Free energy of a mixed-spin Heisenberg cluster of seven sites

Quantum spins a of size 5/2 and b, c, d, e, f, g of size 1/2 have H = ΣJ S·S′ = a·b + a·c + a·d + a·e + a·f − (b·c + c·d + c·f + d·e + e·g). With ħ and Boltzmann's constant 1, bound F = −T ln Z at T = 2.

Bounds are rounded outwards (lower ones down, upper ones up), and the gaps between them come from the printed numbers.

There are 6 × 2⁶ = 384 states. With X = S(S + 1) = 35/4 and 3/4, the means mₙ of Hⁿ over them are m₁ = 0, m₂ = ΣJ²XX′/3 = (5×(3/4)×(35/4) + 5×(3/4)²)/3 = 95/8 and, with four triangles, abc, acd, acf and ade, m₃ = (2/3)ΣΠ(JX) − ΣJ³XX′/6 = (2/3)(−4×315/64) − 30/6 = −145/8. Exact integer traces give the next ones as 5985/16, −101375/64, 602331/32, −64430415/512.

Adding angular momenta, a·(b + c + d + e + f) ≥ −35/4, −c·(b + d + f) ≥ −3/4 and −e·(d + g) ≥ −1/2, so H ≥ −10. Likewise a·(b + c + d + e + f) ≤ 25/4, −c·(b + d + f) ≤ 5/4 and −e·(d + g) ≤ 1, so H ≤ 17/2.

Z/384 is the mean over the spectrum of φ(x) = exp(−(1/2)x), whose derivatives alternate in sign. A Gauss, Radau or Lobatto rule replaces the spectrum by a few weighted nodes with the same first K moments. It fixes none, one or both of those two ends as nodes, and the others are the roots of an orthogonal polynomial. By Hermite's remainder it overestimates Z if it has a node at −10, and otherwise underestimates it.
K = 2: Radau gives (19/179) φ(−10) + (160/179) φ(19/16) ≈ 15.753 + 0.494, so F ≥ −17.478.
   Radau gives (578/673) φ(−95/68) + (95/673) φ(17/2) ≈ 1.727 + 0.002, so F ≤ −12.996.
K = 3: Lobatto gives 0.06436 φ(−10) + 0.8604 φ(1/234) + 0.07528 φ(17/2) ≈ 9.55 + 0.86 + 0.001, so F ≥ −16.588.
   Gauss, from the roots of 152x² + 232x − 1805, gives 0.39189 φ(−4.2927) + 0.6081 φ(2.766) ≈ 3.352 + 0.153, so F ≤ −14.409.
K = 4: Radau, from the roots of 4430x² − 3754x − 40119, gives 0.02835 φ(−10) + 0.5069 φ(−2.615) + 0.4647 φ(3.463) ≈ 4.208 + 1.874 + 0.082, so F ≥ −15.539.
   Radau, from the roots of 44596x² + 157450x − 404705, gives 0.27635 φ(−5.2569) + 0.6936 φ(1.726) + 0.03005 φ(17/2) ≈ 3.828 + 0.293 + 0.0004, so F ≤ −14.733.
K = 5: Lobatto, from the roots of x² + 0.7858x − 9.063, gives 0.02127 φ(−10) + 0.4054 φ(−3.429) + 0.5584 φ(2.643) + 0.01495 φ(17/2) ≈ 3.157 + 2.252 + 0.149 + 0.0002, so F ≥ −15.332.
   Gauss, from the roots of x³ + 3.8845x² − 25.571x − 28.004, gives 0.11875 φ(−6.9750) + 0.5460 φ(−0.9851) + 0.3352 φ(4.076) ≈ 3.884 + 0.894 + 0.044, so F ≤ −15.047.
K = 6: Radau, from the roots of x³ + 0.545945x² − 22.7419x + 2.23115, gives 0.013148 φ(−10) + 0.20965 φ(−5.0952) + 0.5191 φ(0.09838) + 0.2581 φ(4.451) ≈ 1.951 + 2.679 + 0.494 + 0.028, so F ≥ −15.181.
   Radau, from the roots of x³ + 5.87097x² − 18.5577x − 46.0305, gives 0.085963 φ(−7.5243) + 0.48435 φ(−1.781) + 0.42302 φ(3.435) + 0.0066651 φ(17/2) ≈ 3.700 + 1.180 + 0.076 + 0.0001, so F ≤ −15.102.

Twenty traces took 0.04 s. Gaps are relative to −T ln 384 − F, which is 3.25 at the last row's midpoint, and K = 11 is skipped.
K | F ≥ | F ≤ | gap
6 | −15.181 | −15.102 | 2.4%
7 | −15.161 | −15.140 | 0.65%
8 | −15.1500 | −15.1455 | 0.14%
9 | −15.14873 | −15.14781 | 0.028%
10 | −15.14818 | −15.14802 | 0.0049%
12 | −15.1481166 | −15.1481127 | 0.00012%
13 | −15.14811547 | −15.14811491 | 1.7×10⁻⁵%
For the lower bound at K = 6, the floor −9.84 from a certified diagonalization gives −15.177.

The susceptibility has χT = tr M²e^(−H/T)/Z, with M = ΣSᶻ. The same rules bound that trace, on the spectrum weighted by M², and it is divided by the opposite bound on Z. The mean of M² over all states is ΣX/3 = 53/12, that of M²H is (2/9)ΣJXX′ = 20/3, and higher powers of H give 1585/32, 10639/96, 218177/192, 1189855/768. With K = 12:
T | F ≥ | F ≤ | χT ≥ | χT ≤
8 | −48.390 | −48.389 | 3.577 | 3.578
4 | −25.426 | −25.425 | 2.795 | 2.796
2 | −15.149 | −15.148 | 1.684 | 1.685
1 | −11.448 | −11.445 | 0.852 | 0.857
1/2 | −10.37 | −10.31 | 0.40 | 0.58